Rydberg blockade on an 18-site fragment of the face-centred cubic lattice, at detuning Δ = 0

Among 18 atoms, the blockaded pairs are 1–2, 1–3, 1–5, 2–4, 2–5, 3–8, 3–10, 4–9, 4–12, 5–10, 5–12, 5–13, 5–14, 6–11, 6–13, 7–14, 7–15, 8–9, 8–10, 9–12, 10–12, 10–13, 10–16, 11–13, 12–14, 12–16, 13–14, 13–16, 14–15, 14–16, 16–17, 16–18, 17–18. No such pair may be doubly excited. In units of half the Rabi frequency, H = −Σ σˣᵢ − Δk on the allowed configurations, where k counts excited atoms and Δ = 0. Bound the lowest energy E₀.

Bounds, including those on Hψ/ψ, ⟨k⟩ and the cliques' levels, are rounded outwards (lower ones down, upper ones up). Widths come from the printed bounds.

Keeping the blockade only inside the cliques {1,2,5}, {3,8,10}, {4,9,12}, {6,11,13}, {7,14,15}, {16,17,18} enlarges the space, which can only lower the energy. Each clique is then a superatom whose drive grows as √size, with lowest level −√3 > −1.733, so E₀ ≥ −6×1.733 = −10.398.

Off-diagonal elements are ≤ 0, so E₀ ≥ min Hψ/ψ for any ψ > 0 (Barta). The N(k) configurations with k excitations leave at most F(k) atoms free to be excited. Take ψ = 0.58ᵏ. Then Hψ/ψ (last column) is lowest for an excited set that leaves the most free:
k | N | such a set | its free atoms | F | −k/0.58 − 0.58F ≥
0 | 1 | {} | {1…18} | 18 | −10.44
1 | 18 | {6} | {1…5,7,8,9,10,12,14…18} | 15 | −10.43
2 | 120 | {6,7} | {1…5,8,9,10,12,16,17,18} | 12 | −10.41
3 | 388 | {1,4,8} | {6,7,11,13…18} | 9 | −10.4
4 | 645 | {1,4,6,8} | {7,14…18} | 6 | −10.38
5 | 516 | {1,4,6,7,8} | {16,17,18} | 3 | −10.37
6 | 148 | {1,4,6,7,8,16} | {} | 0 | −10.35
So this ψ gives E₀ ≥ −10.44. From above, ψ = 0.55ᵏ weights the rows by N×0.3025ᵏ ≈ 1, 5.45, 11.0, 10.7, 5.40, 1.31, 0.113. The unrounded weights give ⟨k⟩ ≥ 2.5279, so E₀ ≤ −(2/0.55)⟨k⟩ ≤ −9.19.

Now let ψ be any function of k. Barta gives E₀ ≥ −10.4 if every ratio r(k) = ψ(k+1)/ψ(k) has F(k)r(k) ≤ 10.4 − k/r(k−1). Rounding each down:
  r(0) = 10.4/18 → 0.577
  r(1) = (10.4 − 1/0.577)/15 → 0.577
  r(2) = (10.4 − 2/0.577)/12 → 0.577
  r(3) = (10.4 − 3/0.577)/9 → 0.577
  r(4) = (10.4 − 4/0.577)/6 → 0.577
  r(5) = (10.4 − 5/0.577)/3 → 0.578
and finally 10.4 − 6/0.578 ≈ 0.019 ≥ 0. This is a tridiagonal eigenproblem with squared off-diagonals (k+1)F(k) = 18, 30, 36, 36, 30, 18. Rayleigh's upper bound replaces F(k) by its mean (k+1)N(k+1)/N(k), giving 18, 2²×120/18 ≈ 26.7, 3²×388/120 ≈ 29.1, 4²×645/388 ≈ 26.6, 5²×516/645 ≈ 20.0, 6²×148/516 ≈ 10.3.

Barta's and Rayleigh's bounds, each optimized separately, with parameters counted after symmetry and widths relative to the 9.3539 that driving provably gains:
  ψ(k), from the two tridiagonal eigenvalues (6 parameters): [−10.3924, −9.2086], 13%
  a factor per excited atom (4 parameters): [−10.3924, −9.3250], 11%
  × a function of k (9 parameters): [−10.0439, −9.3290], 7.6%
  × a factor per free atom (12 parameters): [−9.4765, −9.3524], 1.3%
  × second-neighbour pair factors (19 parameters): [−9.4336, −9.3529], 0.86%
  eigenvector (all 1836 configurations): [−9.3540, −9.3539]

Eigenvectors also give E₀ ≥ −8.707 at Δ = −0.25 and −10.0595 at 0.25. By concavity in Δ, the ground state's ⟨k⟩ lies between 4(9.3539 − 8.707) = 2.5876 and 4(10.0595 − 9.3539) = 2.8224.